Cutting a seven-site cluster with 11 bonds into fragments: lower bounds in the Hubbard model

The seven sites have one orbital each, and the 11 bonds are 1–2–3–4–5, 6–7, 1–3, 1–5, 1–6, 1–7, 4–6 and 4–7. The Hamiltonian is H = −t Σ hᵢⱼ + U Σ nᵢ↑nᵢ↓, where hᵢⱼ = Σσ (c†ᵢσ cⱼσ + h.c.) hops along a bond. Here t = 1 and U = 4, so energies are in units of t.

We bound E₀, the lowest energy of this finite lattice model with five electrons, using interacting pieces of at most six sites.

Bounds are rounded outwards (lower ones down, upper ones up), unless marked “about”. Gaps and percentages come from the printed numbers.

From above, the best determinant found gives −6.431 and a Lanczos vector of spin 1/2 over 735 determinants gives E₀ ≤ −7.217, with a hopping energy of −8.51. For a lower bound, put xᵢ = nᵢ − 1 and qᵢ = xᵢ²/2. Since Σxᵢ = −2, the on-site terms equal 4Σqᵢ − 4, and any multiple μ(Σxᵢ + 2) can be subtracted. If H is cut into pieces, E₀ is at least the sum of their lowest eigenvalues, each taken over all electron numbers N and spins S (Anderson's bound).

Start with the bonds. Each term is shared equally among those of the 11 pieces that contain it. Here μ = −3.6, which leaves a constant of 3.2. Like pieces share a row.

piece | how many | N, S | energy ≥
−h₁₂ + 0.8q₁ + 2q₂ + 0.72x₁ + 1.8x₂ | 2 | 1, 1/2 | −1.5884
−h₁₃ + 0.8q₁ + (4/3)q₃ + 0.72x₁ + 1.2x₃ | 3 | 2, 0 | −1.5695
−h₂₃ + 2q₂ + (4/3)q₃ + 1.8x₂ + 1.2x₃ | 1 | 1, 1/2 | −1.6756
−h₃₄ + (4/3)q₃ + q₄ + 1.2x₃ + 0.9x₄ | 3 | 2, 0 | −1.5122
−h₄₅ + q₄ + 2q₅ + 0.9x₄ + 1.8x₅ | 1 | 1, 1/2 | −1.6199
−h₆₇ + (4/3)(q₆ + q₇) + 1.2(x₆ + x₇) | 1 | 1, 1/2 | −1.5334

So E₀ ≥ 3.2 − 2×1.5884 − 3×1.5695 − 1.6756 − 3×1.5122 − 1.6199 − 1.5334 = −14.0508. The pieces' ground states disagree: ⟨q₆⟩ is 0.183 in {4, 6} but 0.250 in {6, 7} (the symmetry-averaged trial state has 0.203). Moving a little of a term to the piece where it contributes the higher energy raises the sum.

The next table tunes the shares, then adds a free-electron piece that spans the whole graph (its minimum is −Σ|one-electron levels|), and then lets overlapping pieces trade terms Sᵢ·Sⱼ, xᵢxⱼ and longer hops that cancel in the sum. Each entry has its own tuned μ. A piece that lies inside a larger one is dropped.

pieces | how many | sites in each | equal | tuned | free piece | trades | gap/hopping energy | seconds
bonds | 11 | 2 | −14.051 | −13.654 | −8.475 | −8.475 | 15% | 0.7
stars (a site and its neighbours) | 5 | 3–6 | −9.741 | −8.647 | −8.011 | −7.755 | 6.3% | 5.3
connected triples | 21 | 3 | −12.719 | −11.901 | −8.266 | −8.096 | 10% | 3.6
triangles and squares | 8 | 3–4 | −10.268 | −9.828 | −8.207 | −8.167 | 11% | 1.4
connected sets of four | 27 | 4 | −10.569 | −9.316 | −8.143 | −7.840 | 7.3% | 11
fused triangles and squares (joined in pairs where they share two or more sites) | 4 | 5–6 | −8.431 | −7.577 | −7.557 | −7.368 | 1.8% | 4.2

For the fused triangles and squares, the three steps remove 70%, 2% and 16% of the equal shares' gap. The connected triples end above the triangles and squares, although the latter have up to four sites. Without the free piece, the tuned bonds, connected triples and triangles and squares do worse than simply dropping U, which gives about −9.33.

Here is a whole certificate on the fused triangles and squares, with the shares from the column “free piece” rounded. Here μ = −1.5, which leaves a constant of −1. Copies are images under the symmetry (6↔7). A piece's slack is its mean in the symmetry-averaged trial state less its bound.

piece | copies | N, S | energy ≥ | slack
−0.4h₁₂ − 0.17h₁₃ − 0.15h₁₅ − 0.48h₂₃ − 0.13h₃₄ − 0.04h₄₅ + 0.98q₁ + 2.14q₂ + 2.01q₃ + 0.04q₅ + 0.34x₁ + 0.7x₂ + 0.67x₃ + 0.02x₄ + 0.05x₅ | 1 | 4, 1 | −0.887 | 0.097
−0.16h₁₂ − 0.05(h₁₃ + h₁₆) − 0.22h₂₃ − 0.06h₃₄ − 0.02h₄₆ + 0.32q₁ + 0.93q₂ + 0.84q₃ + 0.09x₁ + 0.32x₂ + 0.29x₃ + 0.02(x₄ + x₆) | 2 | 3, 1/2 | −0.378 | 0.035
−0.58h₁₃ − 0.68h₁₅ − 0.78(h₁₆ + h₁₇) − 0.6h₃₄ − 0.87h₄₅ − 0.89(h₄₆ + h₄₇) − h₆₇ + 2.38q₁ + 0.31q₃ + 4(q₄ + q₆ + q₇) + 3.96q₅ + 0.71x₁ + 0.21x₃ + 1.37x₄ + 1.45x₅ + 1.48(x₆ + x₇) | 1 | 5, 1/2 | −3.676 | 0.111
−0.28h₁₂ − 0.15(h₁₃ + h₃₄) − 0.17(h₁₅ + h₁₆ + h₁₇) − 0.08h₂₃ − 0.09(h₄₅ + h₄₆ + h₄₇) + 0.27x₁ + 0.16x₂ + 0.04x₃ + 0.07x₄ | 1 | free | −1.257 | 0.080

So E₀ ≥ −1 − 0.887 − 2×0.378 − 3.676 − 1.257 = −7.576. The slacks of all copies add up to 0.358, which is this certificate's gap up to rounding, and 31% of that lies in the piece on {1, 3, 4, 5, 6, 7}. The best entry in the table of all the cuts gives −7.368 ≤ E₀ ≤ −7.217.